Glauber dynamics of the hard-core gas on the cubic lattice with a site on every edge

Every site of the cubic lattice with a site on every edge (each corner site has 6 neighbours; each edge site has 2 neighbours) has a particle (●) or none (○). A configuration's weight has a factor 0 per bond with both ends occupied, 1/4 per particle on corner sites and 1/5 per particle on edge sites. At rate 1 each site is redrawn given the rest. Bound the generator's least nonzero decay rate Δ, for all large periodic systems whose sides are multiples of 6 cells.

All bounds and ranges are rounded outwards (lower limits down, upper ones up). The percentage width comes from the printed bounds.

Dobrushin's bound. A one-site difference between two coupled copies heals at rate 1. It spreads to a neighbour no faster than its influence, the total variation by which it changes that neighbour's law. So Δ ≥ 1 − Σ influence. Throughout, outside neighbours are treated as independent, even if shared or adjacent, which only adds cases. A site's law, as one neighbour (the partner) changes, with one row for each value of its odds:
other neighbours | odds ●:○ without the partner | P(●) if the partner is ●, ○ | influence
corner site:
●●●●● | 0:1 | 0, 0 | 0
○○○○○ | 1:4 | 0, 1/5 | 1/5
edge site:
● | 0:1 | 0, 0 | 0
○ | 1:5 | 0, 1/6 | 1/6
Here weighting corner and edge sites 8:5 multiplies each term by the neighbour's weight over the site's, and 1 − max((15/4)·1/6, (16/5)·1/5) gives Δ ≥ 9/25.

Pairs. Minus the generator is a sum H of projectors hₓ = 1 − (conditional average over site x), which commute unless adjacent, so H² ≥ H + Σ{h,h′} over bonds. Also {h,h′} ≥ −c(th + h′/t) for any t > 0, with c the two sites' maximal correlation given the rest. The largest distinct values:
their odds without each other | joint weights | c²
1:4, 1:5 | [[0,5], [4,20]] | 20²/(5·24·4·25) = 1/30
So c ≤ 0.1826. Then weighting corner and edge sites 7:4 multiplies each term by the neighbour's weight over the site's, and 1 − max((24/7)·0.1826, (7/2)·0.1826) gives Δ ≥ 0.3609.

Clusters. A semidefinite program shares the products in H² among the bonds and the connected sets of k sites, so that each set's Σb{h,h′} + Σah is ≥ 0 for every boundary. Then Δ ≥ 1 − Σa, summed over the sets that contain a site.
k | shapes | boundary cases | Δ ≥ (each a constant) | Δ ≥ (each a depends on the neighbours) | unknowns in the latter | seconds
2 | 1 | 3 | 0.367 | 0.367 | 2 | 0.01
3 | 2 | 11 | 0.428 | 0.428 | 10 | 0.02
4 | 2 | 18 | 0.463 | 0.463 | 16 | 0.04
5 | 4 | 40 | 0.497 | 0.497 | 35 | 0.2
Without the positive products of non-neighbours, k = 5 gives 0.400.

Upper bound. Δ ≤ ⟨H²⟩/⟨H⟩ for any test function. Take Σεₓuₓ, with u = 1, 0 on ●, ○ and ε alternating in sign, of size 2:1 on corner and edge sites. With dₓ = hₓuₓ, the ratio is 1 + 2Σ_bonds Re(ε*ε′)⟨dd′⟩/Σ_sites |ε|²⟨d²⟩. Each average lies between its extremes over all boundary conditions of a surrounding patch:
patch | ⟨d²⟩ corner | ⟨d²⟩ edge | ⟨dd′⟩ | Δ ≤
8 sites (0.01 s) | 0.061 to 0.142 | 0.094 to 0.129 | 0.0085 to 0.023 | 0.787
10 sites (0.01 s) | 0.061 to 0.111 | 0.094 to 0.129 | 0.0085 to 0.023 | 0.755
14 sites (0.02 s) | 0.0618 to 0.0745 | 0.096 to 0.119 | 0.0085 to 0.0187 | 0.689
20 sites (0.5 s) | 0.0626 to 0.0745 | 0.109 to 0.119 | 0.0089 to 0.0111 | 0.674
Per cell, the last is 1 + (−24·0.0089)/(4·0.0745 + 3·0.119). So 0.497 ≤ Δ ≤ 0.674, a width of 26% of the upper bound.